Moment hierarchy for the spin-1 Heisenberg model on the square-octagon lattice with the diameters of its octagons, J = (0.5, 1, −0.5)

Spins 1 sit on the infinite square-octagon lattice with the diameters of its octagons. Its 2D cell has four sites (A1 to A4), and A4(0,−1) is A4 shifted by (0,−1) cells. Each cell's ten bonds form three symmetry classes:
class 1, J₁ = 0.5: A1–A2, A1–A3, A2–A4, A3–A4 (making squares)
class 2, J₂ = 1: A1–A4(0,−1), A2–A3(1,0) (making dimers)
class 3, J₃ = −0.5: A1–A4(1,−1), A1–A4(−1,−1), A2–A3(1,1), A2–A3(1,−1) (diameters, making chains)
H = Σ J Sᵢ·Sⱼ counts each bond once, with ħ = 1. Bound the ground-state energy per site, e.

Bounds and proved ranges are rounded outwards (lower ends down, upper ends up), and a tiny safety margin can shift even round values. Gaps and percentages come from the printed numbers.

Let c₁, c₂, c₃ be the means of ⟨S·S⟩ over each class. Then e = 0.5 c₁ + 0.5 c₂ − 0.5 c₃. Adding angular momenta shows −c₃ ≥ −1 on a bond and c₁ + c₂ ≥ −3 on a two-arm star (A1, A2, A4(0,−1)). Multiplying by 0.5 and 0.5 and summing gives e ≥ −2.0000.

Any state bounds e from above. These repeat a unit along the given cell vectors, perhaps with commuting or disjoint gates on top, so that interval arithmetic can evaluate them on the infinite lattice.
optimized unit | repeated by | e ≤
eight unentangled spins | (1,1) (1,−1) | −1.5 + 10⁻⁶
eight spins with 20 commuting gates exp(−iθSᶻSᶻ), one a bond, in local axes | (1,1) (1,−1) | −1.6388
two 8-site clusters | (2,−2) (1,1) | −1.6301
two 8-site clusters joined by eight 2-site gates | (2,−2) (1,1) | −1.6545

The matrix ⟨P†Q⟩ over any list of operators is positive semidefinite in every state. A ground state averaged over symmetries keeps its energy, so entries can be equated under translations and 8 point operations, and many vanish or coincide by spin symmetries and time reversal. Optimizing over the remaining entries, or moments, is a semidefinite program, whose dual certificate is verified in interval arithmetic. The list is centred on A1, with 1 included, and reach is the sum of an operator's sites' distances from the centre, in bonds. For example, with A1, A2, A4(0,−1) as sites 0 to 2, the matrix's real part, summed over components, includes
P \ Q | S₀ | S₁ | S₂ | iS₀×S₁ | iS₀×S₂
S₀ | 2 | c₁ | c₂ | −c₁ | −c₂
S₁ | c₁ | 2 | ⟨S₁·S₂⟩ | c₁ | 0
S₂ | c₂ | ⟨S₁·S₂⟩ | 2 | 0 | c₂
iS₀×S₁ | −c₁ | c₁ | 0 | 4 − c₁ − ⟨(S₀·S₁)²⟩ | 2⟨S₁·S₂⟩ − Re⟨(S₀·S₁)(S₀·S₂)⟩
iS₀×S₂ | −c₂ | 0 | c₂ | 2⟨S₁·S₂⟩ − Re⟨(S₀·S₁)(S₀·S₂)⟩ | 4 − c₂ − ⟨(S₀·S₂)²⟩

rung | operators added (how many) | moments | e ≥ | relative gap to −1.6545 | uncertified c₁, c₂, c₃ | seconds
1 | Sᵢ to reach 1 (6) | 9 | −3.0001 | 81% | −2.00, −2.00, 2.00 | <0.1
2 | Sᵢ to reach 3 (53) | 91 | −3.0001 | 81% | −2.00, −2.00, 2.00 | <0.1
3 | Sᵢ·Sⱼ on bonds to reach 4 (31) | 188 | −3.0001 | 81% | −2.00, −2.00, 2.00 | <0.1
4 | Sᵢ×Sⱼ on bonds to reach 4 (31) | 356 | −1.7311 | 4.6% | −1.13, −1.40, 0.93 | 0.2
5 | rank-2 SᵢSⱼ on bonds to reach 4 (31) | 356 | −1.7310 | 4.6% | −1.13, −1.40, 0.93 | 0.3
6 | products of spins two steps apart to reach 2 (75) | 1031 | −1.6954 | 2.5% | −1.10, −1.38, 0.91 | 1
7 | three-spin products to reach 2 (40) | 1339 | −1.6927 | 2.3% | −1.10, −1.38, 0.90 | 2
8 | Sᵢ to reach 5 (173); Sᵢ×Sⱼ on bonds to reach 6 (90) | 4436 | −1.6830 | 1.7% | −1.09, −1.38, 0.90 | 38
Rank 2 is the symmetric traceless part of the tensor product, and pairs two steps apart get all three products. Three-spin products live on connected triples, as Sᵢ(Sⱼ·Sₖ) and Sᵢ·(Sⱼ×Sₖ). The levels of a bond require −c₃ ≥ −1, but rungs 1, 2 and 3 have −2.00, −2.00 and −2.00. Rung 4 has −0.93.

Starting from rung 7's −1.6927, each group of operators is either dropped or extended by one shell, and the extensions' gains were used to choose rung 8:
operators | e ≥ if dropped | next reach (how many) | moments | e ≥ if extended
Sᵢ | −1.7361 | 4 (106) | 2211 | −1.6872
Sᵢ·Sⱼ on bonds | −1.6988 | 5 (74) | 1809 | −1.6924
Sᵢ×Sⱼ on bonds | −1.7319 | 5 (74) | 2278 | −1.6890
rank-2 SᵢSⱼ on bonds | −1.6927 | 5 (74) | 2748 | −1.6927
products of spins two steps apart | −1.7096 | 3 (111) | 1623 | −1.6918
three-spin products | −1.6954 | 3 (120) | 2656 | −1.6903
Dropping Sᵢ costs most, 0.0434 or 114% of that rung's gap. Of the extensions that were run, that of Sᵢ gains most, 0.0055 or 14% of that rung's gap.

Rung 8 raises the −2.0000 worked out above to −1.6830, with a separate certificate that isn't printed. So −1.6830 ≤ e ≤ −1.6545, which is 0.1545 to 0.1830 below the unentangled state's −1.5. Quantum Monte Carlo on 1024 sites at temperature 1/20 gives an uncertified −1.6671 ± 0.0004, 56% of the way from the lower bound to the upper. Minimizing and maximizing a mean under rung 7 and e ≤ −1.6545 bounds it too.
symmetry-averaged mean | rung 8, uncertified | best trial state | proved range
c₁ | −1.091 | −1.080 | −1.248 to −0.891
c₂ | −1.379 | −1.343 | −1.580 to −1.151
c₃ | 0.896 | 0.887 | 0.748 to 0.982
S·S on A1–A4 (2 steps) | 0.898 | not run | 0.641 to 0.994
S·S on A1–A2(−1,0) (2 steps) | 0.917 | not run | 0.776 to 0.986
S·S on A1–A1(0,1) (3 steps) | −0.887 | not run | −1.129 to −0.558
S·S on A1–A4(1,0) (3 steps) | −0.881 | not run | not run
S·S on A1–A4(0,−2) (4 steps) | 0.867 | not run | not run

At other values of J₃, rung 7 and a state with commuting gates, its repeating unit and angles chosen afresh for each row, give these bounds, beside the rung's uncertified means:
J₃ | e ≥ | e ≤ | relative gap | c₁ | c₂ | c₃ | S·S on A1–A4
−1.1 | −2.2539 | −2.1971 | 2.6% | −1.10 | −1.31 | 0.96 | 0.94
−0.9 | −2.0637 | −2.0080 | 2.8% | −1.10 | −1.33 | 0.95 | 0.93
−0.7 | −1.8761 | −1.8216 | 3.0% | −1.10 | −1.35 | 0.93 | 0.92
−0.3 | −1.5165 | −1.4614 | 3.8% | −1.10 | −1.43 | 0.85 | 0.88
−0.1 | −1.3552 | −1.2917 | 4.9% | −1.08 | −1.49 | 0.74 | 0.82
0.3 | −1.3037 | −1.1774 | 11% | −0.77 | −1.33 | −0.85 | 0.74